Lowest level of a polyomino of 17 squares with free, repulsive and attractive walls

· · · · · · A
· · · B C D E
· F G H I J ·
K L M N · O ·
P Q · · · · ·

In the union of these 17 unit squares, a particle has the energy ∫|∇ψ|² + ∮αψ², so that ∂ψ/∂n + αψ = 0 on the boundary. Here α = −2 along the bottom of MN; α = 3 along the bottom of PQ, the top of K and the right of N; and α = 0 (free, or Neumann) on every other wall. Bound the lowest eigenvalue λ, in the continuum, and decide its sign. Then bound the probabilities of some well-occupied squares.

Bounds, including those on probabilities, are rounded outwards (lower ones down, upper ones up). Gaps and the probabilities' ranges come from the printed numbers.

A constant ψ gives λ ≤ (3×4 − 2×2)/17 = 8/17. Along a straight run of squares, the energy per unit probability is at least the lowest level of an interval with the same length and end coefficients.

direction | runs | length | α at the ends | level ≥
along x | A, O | 1 | 0, 0 | 0
along x | BCDE | 4 | 0, 0 | 0
along x | FGHIJ | 5 | 0, 0 | 0
along x | KLMN | 4 | 0, 3 | 0.131
along x | PQ | 2 | 0, 0 | 0
along y | AE, CI | 2 | 0, 0 | 0
along y | BHN | 3 | −2, 0 | −4.001
along y | DJO | 3 | 0, 0 | 0
along y | FLQ | 3 | 0, 3 | 0.222
along y | GM | 2 | −2, 0 | −4.006
along y | KP | 2 | 3, 3 | 1.421

No square's two runs are cheaper than G's, so slicing gives λ ≥ −4.006.

From above, try a piecewise bilinear ψ with these corner values:

 ·  ·  ·  ·  ·  ·  0  0
 ·  ·  ·  0  0  0  0  0
 ·  1  1  1  0  0  0  0
 0  1  2  2  1  0  0  ·
 0  1  5 19  7  0  0  ·
 0  0  0  ·  ·  ·  ·  ·

Summed over A to Q, ∫|∇ψ|² = (0 + 4 + 0 + 0 + 0 + 4 + 6 + 12 + 4 + 0 + 6 + 60 + 1090 + 1168 + 0 + 4 + 94)/6 = 1226/3 and ∫ψ² = (0 + 4 + 0 + 0 + 0 + 58 + 84 + 42 + 4 + 0 + 12 + 210 + 2260 + 2446 + 0 + 4 + 124)/36 = 1312/9. The integral of ψ² is 1024/3 where α = −2 and 58/3 where α = 3. So λ ≤ −243/164 ≤ −1.481.

Hersch's method gives each shared edge its own number p, and adds p∫ψ² over that edge to the energy on one side and −p∫ψ² on the other, which changes nothing in total. Each square then separates into intervals with these Robin coefficients at their ends (α at walls), and λ is at least the lowest square's level. The table gives each interval's two coefficients and its ground state, with rounded constants and coordinates measured within the square, and adds up the exact levels, each rounded down.

square | x ends: ground state | y ends: ground state | level ≥
A | (0, 0): 1 | (−1.52, 0): cosh(1.64(1−y)) | −2.687
B | (0, 0.57): cos(0.690x) | (−1.68, 0): cosh(1.78(1−y)) | 0.476 − 3.164 = −2.688
C | (−0.57, 1.44): sin(0.195(1−x) + 0.13) | (−1.53, 0): cosh(1.65(1−y)) | 0.038 − 2.716 = −2.678
D | (−1.44, 1.83): sinh(1.42(1−x) + 1.0) | (−0.55, 0): cosh(0.817(1−y)) | −2.014 − 0.668 = −2.682
E | (−1.83, 0): cosh(1.91(1−x)) | (0, 1.52): cos(0.992y) | −3.655 + 0.984 = −2.671
F | (0, −0.37): cosh(0.648x) | (−1.36, 0): cosh(1.50(1−y)) | −0.421 − 2.256 = −2.677
G | (0.37, 0.15): cos(0.699x − 0.49) | (−1.68, 0): cosh(1.78(1−y)) | 0.488 − 3.164 = −2.676
H | (−0.15, 1.92): sin(0.954(1−x) + 0.46) | (−1.89, 1.68): cosh(1.90(1−y) + 1.4) | 0.909 − 3.592 = −2.683
I | (−1.92, 2.01): sinh(1.92(1−x) + 1.9) | (0, 1.53): cos(0.994y) | −3.679 + 0.988 = −2.691
J | (−2.01, 0): cosh(2.07(1−x)) | (1.52, 0.55): cos(1.28y − 0.87) | −4.304 + 1.633 = −2.671
K | (0, −2.02): cosh(2.08x) | (0.17, 3): sin(1.29(1−y) + 0.41) | −4.342 + 1.674 = −2.668
L | (2.02, −2.28): cosh(2.28x + 1.4) | (1.96, 1.36): cos(1.59y − 0.89) | −5.212 + 2.541 = −2.671
M | (2.28, 0.06): sin(1.15x + 0.47) | (−2, 1.68): cosh(2.01(1−y) + 1.2) | 1.332 − 4.026 = −2.694
N | (−0.06, 3): sin(1.15(1−x) + 0.37) | (−2, 1.89): cosh(2.00(1−y) + 1.8) | 1.327 − 4.009 = −2.682
O | (0, 0): 1 | (0, −1.52): cosh(1.64y) | −2.687
P | (0, −1.88): cosh(1.96x) | (3, −0.17): sin(1.07y + 0.34) | −3.829 + 1.146 = −2.683
Q | (1.88, 0): cos(1.06(1−x)) | (3, −1.96): sinh(1.94y + 0.77) | 1.119 − 3.775 = −2.656

Hence λ ≥ −2.694, set by M. Subdividing tightens this. Each row below uses the optimal p on its grid for the lower bound, and Rayleigh–Ritz with piecewise biquadratic functions for the upper one. The best trial state's kinetic energy is 4.67. Graded parts grow as 1:3:5:… from both ends.

parts per side | numbers p | functions | lower | upper | gap/kinetic energy | time
1 | 21 | 95 | −2.687 | −2.476 | 4.5% | 10 ms
2 equal | 110 | 325 | −2.634 | −2.557 | 1.6% | 20 ms
4 graded | 492 | 1193 | −2.596 | −2.575 | 0.45% | 60 ms
8 graded | 2072 | 4561 | −2.5841 | −2.5789 | 0.11% | 0.2 s
16 graded | 8496 | 17825 | −2.5808 | −2.5794 | 0.030% | 1.0 s

The attraction pulls λ below zero, which the bilinear trial state is the first to prove.

Add a potential ±v where the ground state has probability P. As a trial state it gives λ(±v) ≤ λ ± vP, so with λ ≤ −2.5794, Hersch's lower bounds on λ(+v) and λ(−v) confine P.

place | v | λ(+v) ≥ | λ(−v) ≥ | proved range of P | best trial state
N | 0.2 | −2.4888 | −2.6781 | 45.3% to 49.4% | 47.4%
M | 0.2 | −2.4891 | −2.6771 | 45.1% to 48.9% | 47.0%